A Landau-level droplet of five spin-polarized fermions at L = 31 with V₁, V₃ and V₅ repulsion: bounds from smaller clusters

Five spin-polarized fermions in the plane are restricted to one Landau level, with orbitals of angular momentum 0, 1, 2, … and total angular momentum L = 31, which leaves 221 states. A pair of relative angular momentum m (odd) has the energy V_m = 1 at m = 1, 0.5 at m = 3, 0.25 at m = 5 and 0 beyond. Bound the least interaction energy E.

Bounds are rounded outwards (lower ones down, upper ones up), the certificate's constant down, and the first term of each S(x) up. Gaps come from the printed numbers.

The energy is Σ V_m n_m, where n_m ≥ 0 is the mean number of pairs with that m, so conditions on the n_m bound it from below. The m of the 10 pairs sum to 5/2 times the part of L that isn't in the centre of mass, so Σ m n_m ≤ 5·31/2 = 77.5, a mean m ≤ 31/4. That allows n₇ = 10, so it gives only E ≥ 0.

The guiding-centre structure factor at wave number √x is a mean square. Averaged over directions, that says S(x) = 2.5 exp(x/2) + Σ n_m L_m(x) ≥ 0, with Laguerre's L_m. With the first term rounded up, that optimum has S(0.5) ≈ 3.22 + 10·(−0.518) ≈ −2.0. Imposing it at 19 points up to x = 5 gives 1.02, at n₁ ≈ 1.02, n₇ ≈ 7.62 and n₁₇ ≈ 1.36 (rounded afterwards). The rounded certificate is V_m ≥ 0.6965 − 0.0476 m + 0.701 L_m(0.5) for m = 1, 3, …, 31, so E ≥ 10·0.6965 − 0.0476·77.5 − 0.701·3.22 ≥ 1.01. The unrounded certificate, which isn't printed, proves the stronger 1.02.

Clusters give another bound. Let e_k(M) be the least energy of k particles with angular momentum M. Any k of the five have the same energy per pair as the whole, and a mean internal M ≤ 31(k − 1)/4, so the lower convex hull of e_k over all M ≤ 31 bounds that energy. Only M near the mean are listed, but the hull also takes in the others, bounded by diagonalization or by the hull for k − 1.
k = 3, mean M ≤ 31/2: for M = 11 to 20, e₃ ≥ 0.812, 0.4657, 0.4657, 0.4657, 0.1751, 0.1751, 0.1751, 0.0368, 0.0368, 0.0368. The hull rests on M = 15 and 18, so E ≥ (10/3)·[(5/6)·0.1751 + (1/6)·0.0368] ≥ 0.50.
k = 4, mean M ≤ 93/4: for M = 19 to 28, e₄ ≥ 1.3793, 1.2981, 1.1663, 0.8864, 0.8864, 0.8183, 0.8183, 0.5164, 0.5164, 0.5011. The hull rests on M = 22 and 26, so E ≥ (10/6)·[(11/16)·0.8864 + (5/16)·0.5164] ≥ 1.28.

From above, the best single configuration, in the orbitals 1, 6, 7, 8, 9, has n₁, n₃, …, n₁₅ ≈ 1.44, 1.59, 1.33, 1.81, 0.82, 0.70, 0.98, 0.96 and, from all its unrounded n_m, E ≤ 2.58. Diagonalization gives 0.99, 1.12, 1.51, 2.61, 1.29, 0.69, 0.57, 0.51 and E ≤ 1.93.
bound | largest matrix | E ≥ | gap/1.93 | time
pairs | 1 | 0.00 | 100% | –
pairs and S(x) | 1 | 1.02 | 47% | 6 ms
k = 3 | 33 | 0.50 | 74% | 10 ms
k = 4 | 185 | 1.28 | 34% | 40 ms

For L = 28 to 33, the best of these methods, rerun at each L, put E in [1.68, 2.29], [1.52, 2.18], [1.40, 1.94], [1.28, 1.93], [1.16, 1.89], [1.05, 1.71].